Gap of a frustration-free condensate with 4 modes

N bosons with annihilators a, b, c, d have the Hamiltonian H/N, where H = B₁†B₁ + B₂†B₂ + 2B₃†B₃ + B₄†B₄ and
B₁ = 4ac − b²
B₂ = 2ad − b²
B₃ = 2c² − cd
B₄ = 4c² − d²
Bound the least nonzero level Δ as N → ∞.

All bounds are rounded outwards (lower ones down, upper ones up). The percentage width comes from the printed bounds.

H is a sum of positive terms hᵢⱼ, one for each pair of particles. On monomials in the creation operators it acts by differentiation, and is an integer matrix. It conserves n(b) + 2n(c) + 2n(d). Two particles: H = [[16,0,−8], [0,4,−4], [−4,−2,4]] on ac,ad,b²; H = [[48,−4,−8], [−8,2,0], [−8,0,2]] on c²,cd,d²; and H = 0 on any other pair. So a pair term has norm 50.

Upper bounds. A condensate φ on which every B vanishes has zero energy. Move one boson to an eigenvector of the weighted sum of ∇B∇Bᵀ/|φ|². That state is an eigenstate of H/N up to an error of order 1/√N, so each nonzero eigenvalue x is at least Δ. A search for condensates with low x gave these examples. By amplitudes a:b:c:d,
1:0:0:0 has [[0,0,0,0], [0,0,0,0], [0,0,16,0], [0,0,0,4]], x²(x − 4)(x − 16) = 0, so Δ ≤ 4.
0:0:1:2 has [[32,0,0,0], [0,0,0,0], [0,0,72,−36], [0,0,−36,18]]/5, x²(5x − 32)(x − 18) = 0, so Δ ≤ 32/5.
16:8:1:2 has [[32,−128,256,128], [−128,512,−1024,−512], [256,−1024,4168,−36], [128,−512,−36,1042]]/325, x²(21125x² − 374010x + 1156672) = 0, so Δ ≤ 3.994.
1:2:1:2 has [[16,−16,8,4], [−16,16,−8,−4], [8,−8,44,−18], [4,−4,−18,11]]/5, x²(5x − 32)(x − 11) = 0, so Δ ≤ 32/5.
1:4:4:8 has [[512,−256,64,32], [−256,128,−32,−16], [64,−32,1168,−576], [32,−16,−576,292]]/97, x²(9409x² − 203700x + 937280) = 0, so Δ ≤ 6.635.

Lower bounds. H² sums products of pair terms that coincide (≥ 0), share one particle (T) or are disjoint (R ≥ 0). If T + tR ≥ κH for n particles and some fixed t, averaging over the n-subsets of N particles gives T + tR(n − 3)/(N − 3) ≥ κH(N − 2)/(n − 2). For large N the left side is at most H², so Δ ≥ κ/(n − 2). For n = 3, κ is the least generalized eigenvalue away from the zero mode. On the classes of connected states on which H acts:
a²c,a²d,ab²: H = [[32,0,−8], [0,8,−4], [−8,−4,4]], T = [[512,0,−128], [0,32,−16], [−128,−16,40]], (κ − 4)(κ − 16) = 0, κ = 4
abc,abd,b³: H = [[16,0,−24], [0,4,−12], [−4,−2,12]], T = [[64,32,−192], [32,16,−96], [−32,−16,96]], κ(κ − 8) = 0, κ = 0
ac²,acd,ad²,b²c,b²d: H = [[80,−4,−8,−8,0], [−8,22,0,−4,−8], [−8,0,10,0,−4], [−8,−2,0,4,0], [0,−4,−4,0,4]], T = [[3584,−208,−320,−496,64], [−416,208,0,−8,−48], [−320,0,64,64,−24], [−496,−4,64,32,16], [64,−24,−24,16,8]], 5κ⁴ − 212κ³ − 1874κ² + 46964κ − 136944 = 0, κ = −17.10
bc²,bcd,bd²: H = [[48,−4,−8], [−8,2,0], [−8,0,2]], T = [[0,0,0], [0,0,0], [0,0,0]], κ² = 0, κ = 0
c³,c²d,cd²,d³: H = [[144,−8,−8,0], [−24,52,−8,−24], [−24,−8,6,0], [0,−8,0,6]], T = [[13920,−1104,−736,192], [−3312,680,64,−192], [−2208,64,152,0], [192,−64,0,24]], 7κ³ − 758κ² + 7648κ − 10720 = 0, κ = 1.676
That proves nothing.
For n = 4, t = 1, κ is the least generalized eigenvalue away from the zero mode. On the worst classes of connected states on which H acts:
a²c²,a²cd,a²d²,ab²c,ab²d,b⁴: H = [[112,−4,−8,−8,0,0], [−8,42,0,−4,−8,0], [−8,0,18,0,−4,0], [−16,−4,0,20,0,−48], [0,−8,−8,0,8,−24], [0,0,0,−4,−2,24]], T + R = [[9216,−416,−640,−880,64,384], [−832,1216,0,−152,−240,384], [−640,0,256,64,−72,96], [−1760,−152,128,392,112,−1152], [128,−240,−144,112,128,−576], [64,32,16,−96,−48,480]], κ = −0.3402
abc²,abcd,abd²,b³c,b³d: H = [[80,−4,−8,−24,0], [−8,22,0,−12,−24], [−8,0,10,0,−12], [−8,−2,0,12,0], [0,−4,−4,0,12]], T + R = [[3712,−176,−320,−1680,192], [−352,288,64,−120,−336], [−320,32,96,192,−168], [−560,−20,64,192,48], [64,−56,−56,48,120]], 5κ⁴ − 292κ³ + 1438κ² + 47556κ − 354096 = 0, κ = −12.69
ac³,ac²d,acd²,ad³,b²c²,b²cd,b²d²: H = [[192,−8,−8,0,−8,0,0], [−24,88,−8,−24,−4,−8,0], [−24,−8,30,0,0,−4,−8], [0,−8,0,18,0,0,−4], [−12,−2,0,0,52,−4,−8], [0,−8,−4,0,−8,6,0], [0,0,−4,−6,−8,0,6]], T + R = [[29280,−1776,−1312,192,−1760,128,128], [−5328,5192,−416,−1344,−272,−544,192], [−3936,−416,728,0,320,−48,−128], [192,−448,0,264,64,64,−64], [−2640,−136,160,96,448,−16,−64], [384,−544,−48,192,−32,56,32], [192,96,−64,−96,−64,16,32]], κ = −8.559
bc³,bc²d,bcd²,bd³: H = [[144,−8,−8,0], [−24,52,−8,−24], [−24,−8,6,0], [0,−8,0,6]], T + R = [[13920,−1104,−736,192], [−3312,680,64,−192], [−2208,64,152,0], [192,−64,0,24]], 7κ³ − 758κ² + 7648κ − 10720 = 0, κ = 1.676
That proves nothing.

Lower bounds on Δ as n grows. Knabe's version uses only the n-particle gap ε and the pair term's norm, and the other columns are κ/(n − 2):
n | largest matrix | gap ε of H ≥ | Knabe (ε − 50)/(n − 2) | t = 0 | t = 1 | t = 100 | seconds
3 | 5 | 2 | none | fails (≈ −17) | fails (≈ −17) | fails (≈ −17) | 0.02
4 | 7 | 5.124 | none | fails (≈ −6.3) | fails (≈ −6.3) | fails (≈ −6.3) | 0.03
5 | 9 | 8.356 | none | fails (≈ −3.6) | fails (≈ −2.6) | 3.69 | 0.05
7 | 15 | 18.51 | none | fails (≈ −1.2) | 0.372 | 3.927 | 0.1
10 | 26 | 36.1 | none | 0.0118 | 2.27 | 3.958 | 0.2
15 | 51 | 56.51 | 0.500 | 0.788 | 3.31 | 3.973 | 0.4
25 | 126 | 96.75 | 2.03 | 1.31 | 3.77 | 3.982 | 1

So 3.982 ≤ Δ ≤ 3.994, a width of 0.30% of the upper bound. A worst state (uncertified) at n = 25, t = 100 has mean composition 73:23:<1:4%, against 79:20:<1:1% for the best condensate above.